Bounds from closed walks for the attractive Hubbard model on a chain with four-rings and three sites per cell at n = 1

Spin-½ electrons move on an infinite one-dimensional lattice with sites A, B and C in each cell. Each cell's bonds, with the far end's cell offset in brackets, are of four types:
  α: A–C, with t = 1
  β: A–A(1), with t = 1
  γ: C–C(1), with t = 1
  δ: B–C, with t = 1.5
Coordination numbers are 3 for A, 1 for B, and 4 for C.

  H = −Σ_bonds t T_ij + Σ_sites U d_i,

with T_ij = Σ_σ (c†_iσ c_jσ + h.c.), n_i = n_i↑ + n_i↓ and d_i = n_i↑ n_i↓. Here U = −3. There is n = 1 electron per site, and e is the ground-state energy per site. What do closed walks prove about e and ⟨d⟩?

Bounds are rounded outwards (lower ones down, upper ones up). Gaps come from the printed bounds, as does the percentage after “at least”, which is rounded down.

The Langer–Mattis bound. The lattice is bipartite, so averaging over particle–hole conjugation makes every ⟨n_iσ⟩ = ½. Then b_iσ = (2n_i,−σ − 1)c_iσ has {b, b†} = 1 and ⟨{c, b†}⟩ = 0, so c and b obey Pauli's principle as two orbitals would. Since d = (c†b + b†c)/4 + n_σ/2, H is quadratic in them apart from U/4 per site, and a level ε of the hopping matrix gives the block [[ε, −0.375], [−0.375, 0]] for each spin. Filling the negative levels gives
  e ≥ −0.75 − avg √(ε² + 0.5625),
where avg is the mean over that matrix's spectrum. The Fermi sea in a staggered potential ±Δ, averaged over its sign, has ⟨d_i⟩ = ¼ + m_i², m_i being its staggered shift of ⟨n_i↑⟩. With |U|m² ≥ 2Δm − Δ²/|U|,
  e ≤ −0.75 + Δ²/3 − avg √(ε² + Δ²).

At wave number k the levels solve ε³ + (4 cos k)ε² − (1.25 − 2 cos 2k)ε − 4.5 cos k = 0. Let w count the walks of j steps to each site, weighted by the product of their t. Then Σw², averaged over the start, is M_2j = avg ε^2j.
  From A, by j:
    1: 1 on A(−1), C, A(1). Σw² = 3.
    2: 3 on A; 2 on C(−1), C(1); 1.5 on B; 1 on A(−2), A(2). Σw² = 21.25.
    3: 9.25 on C; 6 on A(−1), A(1); 3 on C(−2), B(−1), B(1), C(2); 1 on A(−3), A(3). Σw² = 195.5625.
    4: 22.75 on C(−1), C(1); 21.25 on A; 13.875 on B; 10 on A(−2), A(2); 4.5 on B(−2), B(2); 4 on C(−3), C(3); 1 on A(−4), A(4). Σw² ≈ 1953.7.
    5: 87.5625 on C; 54 on A(−1), A(1); 43.5 on C(−2), C(2); 34.125 on B(−1), B(1); 15 on A(−3), A(3); 6 on B(−3), B(3); 5 on C(−4), C(4); 1 on A(−5), A(5). Σw² ≈ 20187.
  From B, by j:
    1: 1.5 on C. Σw² = 2.25.
    2: 2.25 on B; 1.5 on C(−1), A, C(1). Σw² = 11.8125.
    3: 7.875 on C; 3 on A(−1), A(1); 2.25 on B(−1), B(1); 1.5 on C(−2), C(2). Σw² = 94.640625.
    4: 15.75 on C(−1), C(1); 13.875 on A; 11.8125 on B; 4.5 on A(−2), A(2); 2.25 on B(−2), B(2); 1.5 on C(−3), C(3). Σw² ≈ 883.30.
  From C, by j:
    1: 1.5 on B; 1 on C(−1), A, C(1). Σw² = 5.25.
    2: 5.25 on C; 2 on A(−1), A(1); 1.5 on B(−1), B(1); 1 on C(−2), C(2). Σw² = 42.0625.
    3: 10.5 on C(−1), C(1); 9.25 on A; 7.875 on B; 3 on A(−2), A(2); 1.5 on B(−2), B(2); 1 on C(−3), C(3). Σw² ≈ 392.58.
    4: 42.0625 on C; 22.75 on A(−1), A(1); 16.75 on C(−2), C(2); 15.75 on B(−1), B(1); 4 on A(−3), A(3); 1.5 on B(−3), B(3); 1 on C(−4), C(4). Σw² ≈ 3900.1.
Carried on to j = 6, this gives M_2 = (3 + 2.25 + 5.25)/3 = 3.5, M_4 = (21.25 + 11.8125 + 42.0625)/3 = 601/24, M_6 = 227.59375, M_8 ≈ 2245.7, M_10 ≈ 22998 and M_12 ≈ 240640. Numbers marked ≈ are rounded from exact fractions, which the later steps use.

In x = ε², the square root has negative even derivatives and positive odd ones. So Gauss's quadrature overestimates its mean, and Radau's, with an extra node at x = 0, underestimates it.
  One Gauss node, at M_2: e ≥ −0.75 − √(3.5 + 0.5625) ≥ −2.7656.
  One Radau node, at M_4/M_2 = 601/84 with weight M_2²/M_4 = 294/601, and Δ = 1: −0.75 + 1/3 − (307/601) × 1 − (294/601)√(601/84 + 1) gives e ≤ −2.3244.
More nodes are zeros of the orthogonal polynomials P_(j+1) = εP_j − a_j P_(j−1), with a_j = 3.5, 307/84, 24407/6447, ≈1.8072, ≈3.7572, ≈2.5287. An equation with ≈ has rounded coefficients, and the nodes solve the exact one. Each sum is of weight × square root, and its bound is certified from unrounded values.
  Gauss, to M_6: 3684x² − 40305x + 48814 = 0 at 1.38694 and 9.55362; 0.74126 × 1.39622 + 0.25874 × 3.18058 ≈ 1.85791, so e ≥ −2.6080.
  Radau, to M_8, Δ = 0.83: x² − 12.748x + 26.181 ≈ 0 at 2.57311 and 10.17467; 0.25229 × 0.83000 + 0.54038 × 1.80610 + 0.20733 × 3.29599 ≈ 1.86874, so e ≤ −2.3891.
  Gauss, to M_10: x³ − 16.505x² + 67.286x − 49.783 ≈ 0 at 0.94742, 4.95696 and 10.60058; 0.59778 × 1.22879 + 0.23568 × 2.34935 + 0.16654 × 3.34112 ≈ 1.84467, so e ≥ −2.5947.
  Radau, to M_12, Δ = 0.75: x³ − 19.034x² + 99.521x − 115.99 ≈ 0 at 1.63013, 6.56413 and 10.83935; 0.14400 × 0.75000 + 0.55096 × 1.48075 + 0.16480 × 2.66957 + 0.14024 × 3.37666 ≈ 1.83732, so e ≤ −2.3998.
Walks of 16 steps give −2.5915 ≤ e ≤ −2.4019, and of 24 steps give −2.5903 ≤ e ≤ −2.4027, and of 32 steps give −2.5902 ≤ e ≤ −2.4028, in <0.1 s. By Radau's rule the lower formula is at most −2.5901.

Anderson's bound instead spreads one cell of H − μN over equivalent terms of an operator h on the sites A0 C0 A1 B1 C1 C2, numbered from 1, and takes its lowest level over all particle numbers. Sites are named by position, so B1 is site B of cell 1. The best weights, at μ = −1.5, round to
  h = −0.3 T_12 − 0.7 T_35 − T_13 − 0.55 T_25 − 0.45 T_56 − 1.5 T_45 − 1.39 d_1 − 1.61 d_3 − 3 d_4 − 3.01 d_5 + 0.01 d_6 + 0.7 n_1 + 0.8 n_3 + 1.5 n_4 + 1.51 n_5 − 0.01 n_6.
With 0, 1, 2, … electrons the lowest levels are about 0.00, −0.84, −2.44, −2.77, −3.712, −3.715, −3.719, −3.720, −3.723, −2.78, −2.45, −0.84, 0.00. The proved minimum gives e ≥ [−3.7232 − 1.5 × 3]/3 ≥ −2.7411. A separate certificate, not shown, has less rounded coefficients, and its own minimum over all particle numbers gives −2.7391.
Below, U varies, and the best bounds' gap is relative to U/2 minus the upper bound.
U | Langer–Mattis | cluster | upper bound | gap
−0.75 | −1.8333 | −2.0442 | −1.8093 | 1.7%
−1.5 | −2.0648 | −2.2591 | −1.9983 | 5.3%
−3 | −2.5902 | −2.7391 | −2.4028 | 21%
−6 | −3.7982 | −3.8668 | −3.5346 | 49%
−12 | −6.5032 | −6.5070 | −6.2846 | 77%
The cluster is better in no row. At large |U| the two formulas tend to U/2 − 7/|U| and U/2 − 3.5/|U|.

At U = −3, a matrix-product state of bond dimension 100 improves the upper bound to −2.5180, so at least 61% of the gap between the two 32-step bounds lies on the upper side. Thus −2.5902 ≤ e ≤ −2.5180. The lower bound comes from walks of 32 steps, by a separate certificate that is not shown. Since e is concave in U with slope ⟨d⟩, the chord to U = −0.75 gives ⟨d⟩ ≥ (−1.8333 + 2.5180)/2.25 ≥ 0.304, and that to U = −6 gives ⟨d⟩ ≤ (−2.5180 + 3.7982)/3 ≤ 0.427. Uncertified, the lower formula's slope is 0.373, and the best trial state has 0.346.